Glauber dynamics of the hard-core gas on the checkerboard lattice

Every site of the checkerboard lattice (each site has 4 axial bonds and 2 diagonal bonds) has a particle (●) or none (○). A configuration's weight has a factor 0 per bond with both ends occupied and 1/3 per particle. At rate 1 each site is redrawn given the rest. Bound the generator's least nonzero decay rate Δ, for all large periodic systems whose sides are multiples of 6 cells.

All bounds and ranges are rounded outwards (lower limits down, upper ones up). The percentage width comes from the printed bounds.

Dobrushin's bound. A one-site difference between two coupled copies heals at rate 1. It spreads to a neighbour no faster than its influence, the total variation by which it changes that neighbour's law. So Δ ≥ 1 − Σ influence. Throughout, outside neighbours are treated as independent, even if shared or adjacent, which only adds cases. A site's law, as one neighbour (the partner) changes, with one row for each value of its odds:
other neighbours | odds ●:○ without the partner | P(●) if the partner is ●, ○ | influence
axial bond:
axial ●●●, diagonal ●● | 0:1 | 0, 0 | 0
axial ○○○, diagonal ○○ | 1:3 | 0, 1/4 | 1/4
diagonal bond:
axial ●●●●, diagonal ● | 0:1 | 0, 0 | 0
axial ○○○○, diagonal ○ | 1:3 | 0, 1/4 | 1/4
Here 1 − (4·1/4 + 2·1/4) is −1/2, so it fails.

Pairs. Minus the generator is a sum H of projectors hₓ = 1 − (conditional average over site x), which commute unless adjacent, so H² ≥ H + Σ{h,h′} over bonds. Also {h,h′} ≥ −c(h + h′), with c the two sites' maximal correlation given the rest. The largest distinct values:
bond | their odds without each other | joint weights | c²
axial | 1:3, 1:3 | [[0,1], [1,3]] | 1²/(1·4·1·4) = 1/16
diagonal | 1:3, 1:3 | [[0,1], [1,3]] | 1²/(1·4·1·4) = 1/16
So the largest c on each bond equals the largest influence, and this gains nothing on Dobrushin.

Clusters. A semidefinite program shares the products in H² among the bonds and the connected sets of k sites, so that each set's Σb{h,h′} + Σah is ≥ 0 for every boundary. Then Δ ≥ 1 − Σa, summed over the sets that contain a site.
k | shapes | boundary cases | Δ ≥ (each a constant) | Δ ≥ (each a depends on the neighbours) | unknowns in the latter | seconds
2 | 2 | 4 | fails (≈ −0.50) | fails (≈ −0.50) | 2 | 0.01
3 | 4 | 26 | 0.249 | 0.249 | 20 | 0.02
4 | 12 | 132 | 0.499 | 0.499 | 86 | 0.1
Without the positive products of non-neighbours, k = 4 gives 0.499.

Upper bound. Δ ≤ ⟨H²⟩/⟨H⟩ for any test function. Take Σεₓuₓ, with u = 1, 0 on ●, ○ and ε having phases in multiples of π/3 whose differences have mean cosine −1/4 on axial bonds and −1/2 on diagonal bonds (averaging over the pattern's symmetric images gives every such bond that mean). With dₓ = hₓuₓ, the ratio is 1 + 2Σ_bonds Re(ε*ε′)⟨dd′⟩/Σ_sites |ε|²⟨d²⟩. Each average lies between its extremes over all boundary conditions of a surrounding patch:
patch | ⟨d²⟩ | ⟨dd′⟩ axial | ⟨dd′⟩ diagonal | Δ ≤
10 sites (0.03 s) | 0.057 to 0.188 | 0.0079 to 0.0376 | 0.0078 to 0.0376 | 0.917
14 sites (0.05 s) | 0.057 to 0.15 | 0.0079 to 0.0285 | 0.0078 to 0.0376 | 0.896
20 sites (1 s) | 0.062 to 0.117 | 0.0086 to 0.0205 | 0.0084 to 0.027 | 0.855
Per cell, the last is 1 + (−2·0.0086 − 2·0.0084)/(2·0.117). So 0.499 ≤ Δ ≤ 0.855, a width of 42% of the upper bound.